Gap of an XYZ ferromagnet at its factorizing field on the honeycomb lattice

Spins ½ sit on the honeycomb lattice (each site has 3 neighbours). H sums a term h over the bonds: P + Q, where P projects on 2|↑↑⟩ − 3|↓↓⟩ and Q on the singlet. Bound the least nonzero level Δ in the limit of large tori.

All bounds are rounded outwards (lower ones down, upper ones up). The percentage width comes from the printed bounds.

In Pauli matrices, h = 1/2 − (25/52)XX′ − (1/52)YY′ − (5/52)(Z + Z′). The two uniform products of |↑⟩ ± (√6/3)|↓⟩ have zero energy, and overlap by 1/5 per site. This H also governs the second moments of a random circuit of Haar gates on sites of dimension 5.

Upper bounds. Call one ground state's spin 0 and the orthogonal spin 1. Then h gives 01 the energy 25/26 and 11 the energy 1/13, with amplitude −1/26 for 01 ↔ 10 and −√6/13 for 01 ↔ 11. Waves of a few flips become orthogonal to both ground states on large tori. One flip spread evenly over all sites costs 3 × 12/13 = 36/13. The normalized uniform waves of one flip and two on bonds have the matrix [[36/13,−6/13], [−6/13,51/13]], whose lowest level gives Δ ≤ 2.61. Bloch waves of all configurations within 1, 2 moves of one flip (5, 17 per cell, 0.02 s) give 2.61, 2.60, and 86.4% of the best one's weight is on single flips. Allowing up to 5 moves gains nothing in the first 3 digits.

Lower bounds come from H² ≥ γH. In H², products of disjoint bonds are ≥ 0, and adjacent ones obey {h,h′} ≥ −c(h + h′), with c set by the worse parity sector of three spins:
on ↑↑↑, ↓↓↑, ↓↑↓, ↑↓↓: h + h′ = [[16,−12,0,−12], [−12,31,−13,0], [0,−13,26,−13], [−12,0,−13,31]]/26, {h,h′} = [[128,−252,312,−252], [−252,468,−403,313], [312,−403,338,−403], [−252,313,−403,468]]/676, c = 5/26
Also h² = h. So each bond is left with γ = 1 − 4 × 5/26, and Δ ≥ 3/13.

Knabe's argument squares the star of bonds at each site, which counts each adjacent pair once and each h² twice. The star of 3 has gap (39 − √269)/26 ≥ 0.869. Then each bond is left with γ = 0.869 + 0.869 − 1, and Δ ≥ 0.738.
The hexagons of bonds have gap (26 − 5√3)/13 ≥ 1.333. Square each instead, correct the count of h², and pay c for the adjacent pairs left over. Then each bond is left with γ = 2 × 1.333 − 1, and Δ ≥ 1.666.

A semidefinite program instead splits H² − γH, sharing out its nearby products and each P and Q among clusters so that every cluster's operator is ≥ 0:
clusters added | shapes so far | unknown weights | Δ ≥ | seconds
three connected sites | 1 | 2 | 0.230 | 0.01
a site with its neighbours and all their mutual bonds | 2 | 5 | 0.738 | 0.03
loops of 6 sites | 3 | 10 | 1.69 | 0.08
all connected sets of 4 | 5 | 22 | 1.69 | 0.09
all connected sets of 5 | 9 | 66 | 1.73 | 0.1
Without the products of disjoint bonds, the last row would give 0.745.

So 1.73 ≤ Δ ≤ 2.60, a width of 33% of the upper bound.